N-representability conditions along a potential curve: starting from 8 electrons in 6 orbitals of the molecule C#CS

We compare three geometries.
A. The molecule C₂H₂S (SMILES C#CS, with its heavy atoms numbered from the left). It lies in the xy plane. Bond lengths in Å: C1–C2 1.20; C2–S 1.69.
B. The molecule C₂H₂S, with its C2–S bond stretched from 1.69 to 2.60 Å. It lies in the xy plane. Bond lengths in Å: C1–C2 1.20.
C. The molecule C₂H₂S, with its C2–S bond stretched from 1.69 to 3.70 Å. It lies in the xy plane. Bond lengths in Å: C1–C2 1.20.

We keep 8 electrons in 6 localized RHF/cc-pVDZ orbitals, and freeze the other 22. Filled in the mean field: 1 = sp(S), 2 = pz(S), 3 = σ(C2–S), 4 = π(C1–C2). Empty: 5 = σ*(C2–S), 6 = π*(C1–C2). At B, 1 = s(S). At C, 1 = s(S) and 4 = πx(C1–C2).

H = Σ h_pq E_pq + ½ Σ (pq|rs)(E_pq E_rs − δ_qr E_ps), where E_pq = a_p†a_q + b_p†b_q, and a and b annihilate up and down electrons. Our bounds are for this finite model, defined by these rounded integrals, with h_pq = h_qp, (pq|rs) = (qp|rs) = (rs|pq) and all others zero. Repulsion integrals under 15 were replaced by their mean field. All energies are in millihartree. H leaves out the nuclear repulsion and the frozen electrons' energy, which change with the geometry, so only the gaps can be compared between geometries. Each integral is given at A/B/C.
h11 = −3210/−3116/−2980, h22 = −2915/−2670/−2512, h33 = −3702/−2766/−2341, h44 = −2490/−2131/−1923, h55 = −2806/−2653/−2443, h66 = −2151/−1827/−1611, h13 = −199/−103/−22, h14 = 62/8/2, h15 = 195/129/39, h16 = −3/0/0, h34 = 2/−1/−6, h35 = −10/73/121, h45 = 0/0/−14, h46 = 398/280/222, h56 = 19/8/5
(11|11) = 580/572/569, (11|22) = 448/468/472, (11|33) = 364/310/257, (11|44) = 205/158/122, (11|55) = 406/383/361, (11|66) = 210/164/125, (22|22) = 460/476/480, (22|33) = 399/301/243, (22|44) = 228/160/121, (22|55) = 399/354/330, (22|66) = 232/166/124, (33|33) = 666/463/399, (33|44) = 372/315/298, (33|55) = 559/422/350, (33|66) = 388/342/328, (44|44) = 478/481/479, (44|55) = 342/278/236, (44|66) = 483/485/483, (55|55) = 528/432/370, (55|66) = 357/302/257, (66|66) = 518/517/517
(12|12) = 76/91/93, (13|13) = 17/27/27, (15|15) = 49/59/60, (23|23) = 28/0/0, (25|25) = 22/18/17, (34|34) = 21/16/19, (35|35) = 127/146/165, (36|36) = 27/29/33, (46|46) = 134/135/134, (56|56) = 22/19/17
(11|15) = 17/0/0, (11|16) = −33/0/0, (11|35) = −79/−112/−136, (11|45) = 0/0/15, (11|46) = −43/−28/−17, (22|13) = 18/0/0, (22|15) = −17/0/0, (22|35) = −59/−93/−118, (22|46) = −48/−28/−17, (33|13) = 25/28/0, (33|14) = −15/0/0, (33|15) = −71/−42/−20, (33|35) = 63/77/97, (33|46) = −120/−93/−89, (44|15) = −36/−23/0, (44|16) = 18/0/0, (44|35) = 90/111/124, (44|45) = 0/0/−16, (55|15) = −41/−23/0, (55|35) = 42/21/0, (55|46) = −106/−78/−59, (66|15) = −37/−25/0, (66|16) = 20/0/0, (66|35) = 100/128/145, (66|45) = 0/0/−16
(12|23) = 21/0/0, (12|25) = −18/0/0, (13|15) = −23/−39/−40, (13|35) = −17/0/0, (23|25) = −19/0/0, (34|36) = −22/−20/−23, (34|56) = −19/−16/−16, (35|46) = −42/−47/−51, (36|45) = −16/0/0, (36|56) = 23/23/23, (45|56) = −16/0/0

We want one set of conditions that bounds the energy E of the lowest singlet well at all three geometries. Which are needed where? The variational 2-RDM (two-electron reduced density matrix) lower bound, or bootstrap, is a semidefinite program. Its unknowns are the one- and two-body moments (expectation values), and it minimizes ⟨H⟩ under conditions that the true state meets. The moments that it finds, the minimizer, need not be those of any state. They can be taken real, and averaged over spin rotations and the changes of orbitals' signs that leave H unchanged. We start with the sum rules ⟨N⟩ = 8, ⟨E_pq N⟩ = 8⟨E_pq⟩ and ⟨S²⟩ = 0, and with ⟨O†O⟩ ≥ 0 for every O that removes two electrons (the P condition), adds two (Q) or moves one (G). At each step we try further conditions, going on to larger ones, up to a limit, if none gains much. We shortlist them by their results, and from that list keep the cheapest that lowers the largest gap at least three quarters as much as the best.

For orbital 1, say, α1 = a1†a1, β1 = b1†b1, α1′ = 1 − α1, n1 = E11, m1 = 2 − n1, S1 is its spin, and s1 and d1 project on single and double occupation. Numbers are computed in floating point unless they are called proved. Proved bounds are rounded outwards. Unproved energies and gains can be off by 1 in their last digit, as we round them so that they add up. Working uses the printed numbers, an expectation value given without working uses the unrounded moments, and a 0 may be a small number rounded.

The upper bounds come from trial states. Their main configurations are given as the number of electrons in each orbital, with their weights rounded down.
At A, the lowest singlet eigenvector is at −14706.663, with 222200 96.5%, 222002 2.4%, 220220 0.55%, 221111 0.24%, 022220 0.07%, 121220 0.03%.
At B, the lowest singlet eigenvector is at −12868.995, with 222200 88.1%, 220220 7.5%, 222002 2.3%, 221111 0.52%, 121220 0.47%, 221210 0.28%.
At C, the lowest singlet eigenvector is at −11941.848, with 222200 66.8%, 220220 24.7%, 221210 4.1%, 222002 1.8%, 221111 0.82%, 220022 0.79%.

Step 1. P, Q and G leave gaps of 2.108, 4.010 and 6.142.

We look at A. We show a few of the moments, rounded, in units of 10⁻⁴. We mostly pick ones that differ a lot from the trial state's, or that a test below depends on.
moment | meaning | trial state | minimizer
m3m4 | holes in σ(C2–S) times holes in π(C1–C2) | 33 | 89
m3n6 | holes in σ(C2–S) times electrons in π*(C1–C2) | 38 | 92
m4n5 | holes in π(C1–C2) times electrons in σ*(C2–S) | 35 | 94
m4n6 | holes in π(C1–C2) times electrons in π*(C1–C2) | 1026 | 1081
n5n6 | electrons in σ*(C2–S) times electrons in π*(C1–C2) | 35 | 99
E53² | a pair from σ(C2–S) to σ*(C2–S) | −1507 | −1657
E64² | a pair from π(C1–C2) to π*(C1–C2) | −3117 | −3190
Against the trial state, the minimizer changes the terms of H that move no electrons by +2.56. Among the others, it saves most on moving a pair from σ(C2–S) to σ*(C2–S) (−1.90), then a pair from π(C1–C2) to π*(C1–C2) (−0.97), then a pair from σ(C2–S) to π*(C1–C2) (−0.72).
With K = n5 + n6 electrons excited, ⟨K(K − 1)⟩/⟨K⟩ would be 1 for double excitations alone. It is 1.03 in the trial state and 1.25 in the minimizer, whose excitations come in larger bunches.

To find the numbered tests, we scan thousands of simple inequalities at the minimizer, and pick a few that it breaks, favouring short ones with a large estimated gain.

Erdahl's T1 condition is ⟨O†O + OO†⟩ ≥ 0 for any sum O of products of three annihilators. The three-body terms cancel.
(1) This tests the amplitude for moving two electrons from π(C1–C2) and σ*(C2–S) to σ(C2–S) and π*(C1–C2) with the T1 operators u = b3a4a6, v = a3b4a6 and w = a4b4a5, writing (u,v) for ⟨u†v + vu†⟩.
(u,u) = ⟨β3α4α6 + β3′α4′α6′⟩ = ⟨α6 + β3′α4′ − β3′α6 − α4′α6⟩ = 274 + 25 − 25 − 273 = 1
(v,v) = ⟨α3β4α6 + α3′β4′α6′⟩ = ⟨α6 + α3′β4′ − α3′α6 − β4′α6⟩ = 274 + 25 − 21 − 268 = 10
(w,w) = ⟨α4β4α5 + α4′β4′α5′⟩ = ⟨α5 + α4′β4′ − α4′α5 − β4′α5⟩ = 95 + 267 − 22 − 26 = 314
(u,v) = ⟨−a3†b4†b3a4⟩ = −5
(u,w) = ⟨−a6†b3†b4a5⟩ = −55
(v,w) = ⟨a3†a6†a5a4⟩ = 74
For O = 5u − 4v + 2w, (O,O) = 25(1) + 16(10) + 4(314) − 40(−5) + 20(−55) − 16(74) = −643, which is impossible. The trial state gives 199.

We look at B.
moment | meaning | trial state | minimizer
m4n5 | holes in π(C1–C2) times electrons in σ*(C2–S) | 174 | 416
m4n6 | holes in π(C1–C2) times electrons in π*(C1–C2) | 1123 | 1359
n5n6 | electrons in σ*(C2–S) times electrons in π*(C1–C2) | 172 | 416
E54² | a pair from π(C1–C2) to σ*(C2–S) | 107 | 1035
E63E54 | electrons from σ(C2–S) to π*(C1–C2) and from π(C1–C2) to σ*(C2–S) | −84 | 286
Against the trial state, the minimizer changes the terms of H that move no electrons by +5.26. Among the others, it saves most on moving two electrons from σ(C2–S) and π(C1–C2) to σ*(C2–S) and π*(C1–C2) (−2.57), then a pair from π(C1–C2) to π*(C1–C2) (−2.56), then a pair from σ(C2–S) to π*(C1–C2) (−2.34).
⟨K(K − 1)⟩/⟨K⟩ is 1.29, against 1.09 in the trial state.

(2) This tests the amplitude for moving a pair from σ(C2–S) to σ*(C2–S) with the T1 operators u = a4b4a6, v = a3b3a6 and w = a5b5a6.
(u,u) = ⟨α4β4α6 + α4′β4′α6′⟩ = ⟨α6 + α4′β4′ − α4′α6 − β4′α6⟩ = 346 + 331 − 346 − 333 = −2, which is already impossible
(v,v) = ⟨α3β3α6 + α3′β3′α6′⟩ = ⟨α6 + α3′β3′ − α3′α6 − β3′α6⟩ = 346 + 833 − 97 − 103 = 979
(w,w) = ⟨α5β5α6 + α5′β5′α6′⟩ = ⟨1 − α5 − β5 − α6 + α5β5 + α5α6 + β5α6⟩ = 10000 − 938 − 938 − 346 + 911 + 102 + 106 = 8897
(u,v) = ⟨a4†b4†b3a3⟩ = −64
(u,w) = ⟨a5†b5†b4a4⟩ = 517
(v,w) = ⟨a5†b5†b3a3⟩ = −2695
For O = 14u − 5v − 2w, (O,O) = 196(−2) + 25(979) + 4(8897) − 140(−64) − 56(517) + 20(−2695) = −14221, which is impossible. The trial state gives 3970. Mixing in 14221/18191 ≈ 78% of the trial state would repair it, so alone it can close at most that much of the gap.

We look at C.
moment | meaning | trial state | minimizer
d6 | π*(C1–C2) doubly occupied | 278 | 380
m2 | holes in pz(S) | 32 | 492
m2n5 | holes in pz(S) times electrons in σ*(C2–S) | 65 | 904
S3·S6 | spin correlation of σ(C2–S) and π*(C1–C2) | 5 | 49
E53E64 | electrons from σ(C2–S) to σ*(C2–S) and from πx(C1–C2) to π*(C1–C2) | 834 | 1364
Against the trial state, the minimizer changes the terms of H that move no electrons by +1.47. Among the others, it saves most on moving two electrons from σ(C2–S) and πx(C1–C2) to σ*(C2–S) and π*(C1–C2) (−5.41), then an electron from σ(C2–S) to σ*(C2–S) (−3.71), then a pair from πx(C1–C2) to π*(C1–C2) (−3.66).

(3) The spin of σ(C2–S) can couple to π*(C1–C2) only while that holds one electron, and S3·S6 is −¾ in a singlet and ¼ in a triplet. So S3·S6 ≤ ¼ s6.
⟨¼ s6 − S3·S6⟩ = ¼(42) − 49 = −38.5, which is impossible. The trial state gives 19.1.

(4) The spin of π*(C1–C2) can't pair fully with πx(C1–C2) and σ*(C2–S) at once. They have spin j ≤ 1, and its product with a spin ½ is at least −(j + 1)/2. So S6·(S4 + S5) ≥ −s6.
⟨s6 + S4·S6 + S5·S6⟩ = 42 + (−19) + (−57) = −34, which is impossible. The trial state gives 19.3.

T2 is like T1, but for products of a creator followed by two annihilators. T2′ extends T2 by letting each of its two squares add its own single annihilators, on any of the same orbitals, to O. Braces limit O to some orbitals. Three sets in braces give the orbitals for each of O's three factors. Doublet or quartet limits O to that spin. We can ask that a few orbitals have a positive reduced density matrix, with only the electron numbers and spins that the other orbitals can complete. Its higher moments are new unknowns, shared with any other condition on those orbitals.
A condition's cost is its number of Lagrange multipliers: one for an equation or inequality, and r(r + 1)/2 for each spin block with r rows, which makes 2034 for P, Q and G. Its gain is the rise in the bound when we add it and solve again.
To search for good orbitals for a type of condition, we estimate the gains of many choices at one geometry, solve with up to three of the most promising, and list the best at that geometry. Other candidates may just take the orbitals of a numbered test. In all we solve with 19 conditions, and list 13.
condition | cost | gain at A | gain at B | gain at C | largest gap
(2) alone | 1 | 0.000 | 0.610 | 0.000 | 6.142
(1) with any coefficients | 6 | 0.688 | 0.646 | 0.305 | 5.837
density matrix of {3,6} | 15 | 0.062 | 0.001 | 0.226 | 5.916
(3) for every choice of orbitals | 30 | 0.081 | 0.001 | 0.222 | 5.920
T2 on {3,6} | 39 | 0.037 | 0.000 | 0.187 | 5.955
T1 on {6}{3,4,5}{3,4,5} | 51 | 0.379 | 1.140 | 1.583 | 4.559
(4) for every choice of orbitals | 60 | 0.066 | 0.001 | 0.159 | 5.983
density matrix of {4,5,6} | 91 | 0.747 | 1.446 | 1.156 | 4.986
density matrix of {3,4,6} | 91 | 0.897 | 1.695 | 2.137 | 4.005
doublet T1 on {4,6}{3,4,5}{3,5,6} | 171 | 1.304 | 2.822 | 4.781 | 1.361
doublet T1 on {3,4,5,6} | 210 | 1.309 | 2.826 | 4.870 | 1.272
T1 on {3,4,5,6} | 220 | 1.309 | 2.826 | 4.870 | 1.272
T2′ on {4,6}†{3,5}{4,6} | 336 | 1.199 | 2.201 | 1.336 | 4.806
We keep doublet T1 on {4,6}{3,4,5}{3,5,6}, and the gaps become 0.804, 1.188 and 1.361.

Step 2. The largest gap is at C.
moment | meaning | trial state | minimizer
m2 | holes in pz(S) | 32 | 185
m2n5 | holes in pz(S) times electrons in σ*(C2–S) | 65 | 302
m2n6 | holes in pz(S) times electrons in π*(C1–C2) | 2 | 202
E53 | an electron from σ(C2–S) to σ*(C2–S) | −940 | −993
E53E64 | electrons from σ(C2–S) to σ*(C2–S) and from πx(C1–C2) to π*(C1–C2) | 834 | 1299

We solve with 29 conditions, and list 12.
condition | cost | gain at A | gain at B | gain at C | largest gap
T1 on {2,4,6} | 37 | 0.000 | 0.005 | 0.001 | 1.360
T2 on {5,6} | 39 | 0.020 | 0.000 | 0.000 | 1.361
T2 on {1,2} | 39 | 0.000 | 0.000 | 0.000 | 1.361
T2′ on {1,3} | 81 | 0.000 | 0.000 | 0.000 | 1.361
doublet T1 on {3,5}{3,6}{4,5,6} | 120 | 0.001 | 0.001 | 0.047 | 1.314
T2′ on {2,5}†{3,5}{2,3,5} | 274 | 0.019 | 0.001 | 0.037 | 1.324
quartet T2 on {3,5,6}†{2,4,5,6}{3,4,5,6} | 465 | 0.386 | 0.153 | 0.198 | 1.163
T2′ on {2,3,5} | 606 | 0.020 | 0.003 | 0.038 | 1.323
doublet T1 on {2,3,4,5,6} | 820 | 0.019 | 0.022 | 0.128 | 1.233
T1 on {2,3,4,5,6} | 875 | 0.019 | 0.022 | 0.128 | 1.233
T2′ on {3,4,5,6}†{3,4,5}{4,5,6} | 2380 | 0.573 | 0.695 | 0.790 | 0.571
doublet T1 | 2485 | 0.524 | 0.325 | 0.170 | 1.191
We keep T2′ on {3,4,5,6}†{3,4,5}{4,5,6}, and the gaps become 0.231, 0.493 and 0.571.

The non-parallelity error, the largest gap less the smallest, has gone from 4.034 to 0.340. For comparison, P, Q and G would leave 0.280, 0.863 and 1.191 with all of T1 at a cost of 2695, or 0.005, 0.108 and 0.142 with all of T2′ at a cost of 30201.

For the conditions that we kept, the Lagrange multipliers write H as a constant plus terms with nonnegative expectation values (a sum-of-squares certificate, too long to print). Rounding them and the trial states, checking in exact arithmetic and rounding the result outwards proves −14706.894 ≤ E(A) ≤ −14706.662, −12869.489 ≤ E(B) ≤ −12868.995 and −11942.419 ≤ E(C) ≤ −11941.848.
Evaluating the certificate in the trial state shows where the remaining gap at C is, rounded so as to add up: 0.028 in P, 0.154 in Q, 0.148 in G, 0.040 in doublet T1 on {4,6}{3,4,5}{3,5,6} and 0.201 in T2′ on {3,4,5,6}†{3,4,5}{4,5,6}.